⁴³Sc in Elliott's model with Majorana exchange and pairing: Casimir bounds

⁴³Sc is modelled as one proton and two neutrons in the pf shell, a finite basis of ten oscillator orbitals, outside ⁴⁰Ca. In MeV,
H = −0.01 Q·Q − 0.2 M − 0.2 P,
where Q = Σ √(16π/5) r²Y₂ is Elliott's quadrupole operator within the shell (oscillator length 1), M sums the exchange of positions over all pairs, and P is isovector pairing, which has the eigenvalue 10 on one fully coherent L = S = 0 pair. Bound the ground-state energy E.

Bounds are rounded outwards (lower ones down, upper ones up). Gaps come from the printed numbers.

E is at least the sum of the terms' separate minima, which group theory bounds. Q·Q = 4C − 3L(L + 1) ≤ 4C, with the SU(3) Casimir C = λ² + μ² + λμ + 3λ + 3μ. The orbital symmetry is a Young diagram of 3 boxes, with at most four columns (for the four spin–isospin states). Its greatest C comes from giving its rows to orbitals (n_z, n_x, n_y) in an extreme order, with λ = Σ(n_z − n_x) and μ = Σ(n_x − n_y). For [3],
3·(3,0,0) = (9, 0, 0), so (λ, μ) = (9, 0) and C = 108.
M is fixed by the diagram, as pairs in a row minus pairs in a column: 3 − 0 = 3.
The three diagrams are:
diagram | quanta | (λ, μ) | C | M | −0.04 C − 0.2 M
[3] | (9, 0, 0) | (9, 0) | 108 | 3 | −4.92
[2 1] | 2·(3,0,0) + (2,1,0) = (8, 1, 0) | (7, 1) | 81 | 0 | −3.24
[1 1 1] | (3,0,0) + (2,1,0) + (2,0,1) = (7, 1, 1) | (6, 0) | 54 | −3 | −1.56

The SO(5) quasi-spin Casimir gives P = (3 − v)(43 − v)/8 + [t(t + 1) − T(T + 1)]/2, when v nucleons of isospin t are unpaired. For T ≥ 1/2, its greatest values are 21/2 at (v, t, T) = (1, 1/2, 1/2), 9 at (1, 1/2, 3/2), 0 at (3, 1/2, 1/2) and 0 at (3, 3/2, 3/2). Together, E ≥ −4.92 − 0.2·(21/2) = −7.02 MeV.

The density-matrix conditions DQG (⟨O†O⟩ ≥ 0 for O quadratic in the nucleon operators) and T1, T2 (⟨O†O + OO†⟩ ≥ 0 for cubic O), averaged over isospin with ⟨T²⟩ ≥ 3/4, treat the terms together. The caps Q·Q ≤ 432, M ≤ 3 and P ≤ 21/2 can be added to them. Gaps to the best upper bound are shares of the quadrupole energy's cap, 4.32 MeV, and the relaxations' means are uncertified.
method | bound | gap | ⟨Q·Q⟩ | ⟨M⟩ | ⟨P⟩ | time
separate minima | ≥ −7.02 | 25% | – | – | – | –
DQG | ≥ −7.63 | 39% | 411.97 | 3.00 | 14.51 | 0.2 s
DQG, caps | ≥ −7.02 | 25% | 431.41 | 3.00 | 10.50 | 0.2 s
DQG, T1, T2 | ≥ −7.33 | 32% | 406.93 | 2.94 | 13.35 | 37 s
DQG, T1, T2, caps | ≥ −7.01 | 25% | 430.10 | 3.00 | 10.50 | 33 s
Hartree–Fock | ≤ −4.72 | – | 382.30 | 3.00 | 1.50 | 0.2 s
diagonalization | ≤ −5.93 | – | 391.80 | 2.71 | 7.36 | 20 ms

The DQG optimum exceeds P's cap by 4.01. Adding one cap alone raises its bound to −7.02 for P, and the others change nothing to these digits. With T1 and T2, the optimum exceeds P's cap by 2.85. In the best trial state, the terms fall short of their caps by 0.01·(432 − 391.80) ≈ 0.40 MeV (Q·Q), 0.2·(3 − 2.71) ≈ 0.06 MeV (M) and 0.2·(10.5 − 7.36) ≈ 0.63 MeV (P). In all, −7.01 ≤ E ≤ −5.93 MeV, with the lower bound from the row for DQG, T1, T2 and caps, whose own certificate isn't printed. Any other diagram raises the separate minima by at least 1.68, and E is at most 1.09 above them, so the ground state has weight at least 1 − 1.09/1.68 ≥ 0.35 in [3].